An electron in an orthorhombic nanocrystal with 10 facets

In nm, the crystal is cut out by x ≤ 6, y ≤ 4, z ≤ 7 and x + z ≤ 9, with their images under all sign changes. Bound the lowest eigenvalue λ of the continuum −∇² with hard walls, and the confinement energy 38.1λ/m meV for an effective mass of m = 0.25 electron masses.

Bounds are rounded outwards (lower ones down, upper ones up). Gaps, percentages and energies in meV come from the printed bounds.

facet | copies | corners | area | distance from (0, 0, 0) | copies×area/distance
x = 6 | 2 | (6, −4, −3), (6, 4, −3), (6, 4, 3), (6, −4, 3) | 48 | 6 | 16
y = 4 | 2 | (−2, 4, −7), (−6, 4, −3), (−6, 4, 3), (−2, 4, 7), (2, 4, 7), (6, 4, 3), (6, 4, −3), (2, 4, −7) | 136 | 4 | 68
z = 7 | 2 | (−2, −4, 7), (2, −4, 7), (2, 4, 7), (−2, 4, 7) | 32 | 7 | 64/7
x + z = 9 | 4 | (6, −4, 3), (6, 4, 3), (2, 4, 7), (2, −4, 7) | 32√2 | 9√2/2 | 256/9

The volume is 192 + 1088/3 + 448/3 + 384 = 1088, and a ball of that volume has a lower level (Faber–Krahn), so λ ≥ 0.2424. A trial state that is constant on scaled copies of the surface gives λ ≤ π²Σ(area/distance)/(3×volume) ≈ π²×121.59/(3×1088.0), at most 0.3677.

The section at height z or −z has the area S = 96 for 0 ≤ z ≤ 3 and 144 − 16z for 3 ≤ z ≤ 7. By Faber–Krahn in the plane it costs at least V = (2.4048255…)²π/S, so the lowest level of −f″ + Vf is a lower bound. With each slab's least V, integrate −f″ + Vf = 0.247f downwards from f(7) = 0:

down to z | largest S | V ≥ | −f′/f
6.8 | 35.20 | 0.516 | 5.02
6.4 | 41.60 | 0.436 | 1.70
6 | 48.00 | 0.378 | 1.05
5.6 | 54.40 | 0.333 | 0.763
5.2 | 60.80 | 0.298 | 0.601
4.8 | 67.20 | 0.270 | 0.492
4.4 | 73.60 | 0.246 | 0.411
4 | 80.00 | 0.227 | 0.346
3.6 | 86.40 | 0.210 | 0.291
3.2 | 92.80 | 0.195 | 0.242
2.8 | 96.00 | 0.189 | 0.199
2.4 | 96.00 | 0.189 | 0.163
2 | 96.00 | 0.189 | 0.131
1.6 | 96.00 | 0.189 | 0.102
1.2 | 96.00 | 0.189 | 0.076
0.8 | 96.00 | 0.189 | 0.051
0.4 | 96.00 | 0.189 | 0.027
0 | 96.00 | 0.189 | 0.0040

With no node and f still growing at the middle, λ ≥ 0.247. Among states even under x → −x, y → −y and z → −z, Liu's Crouzeix–Raviart bound (9221 faces) puts the first two levels above 0.274 and 0.646. Given the second, Lehmann–Goerisch turns each Ritz upper bound into a lower one, here with polynomials on 75 tetrahedra:

degree | functions | lower | upper | gap/upper | time
2 | 103 | 0.2886 | 0.2927 | 1.4% | 20 ms
3 | 342 | 0.29031 | 0.29047 | 0.055% | 40 ms
4 | 806 | 0.290373 | 0.290399 | 0.0090% | 0.1 s
6 | 2709 | 0.2903847 | 0.2903882 | 0.0012% | 0.5 s

With 0.2903847 ≤ λ ≤ 0.2903882, the energy is 44.2546 to 44.2552 meV, of which Faber–Krahn proves 83% and the slices 85%. The lowest level that is odd under x → −x lies in [0.522097, 0.522192], by the same method, so it is 35.312 to 35.328 meV higher. The lowest level that is odd under y → −y lies in [0.75292, 0.75306], by the same method, so it is 70.489 to 70.512 meV higher. The lowest level that is odd under z → −z lies in [0.476919, 0.477004], by the same method, so it is 28.427 to 28.441 meV higher.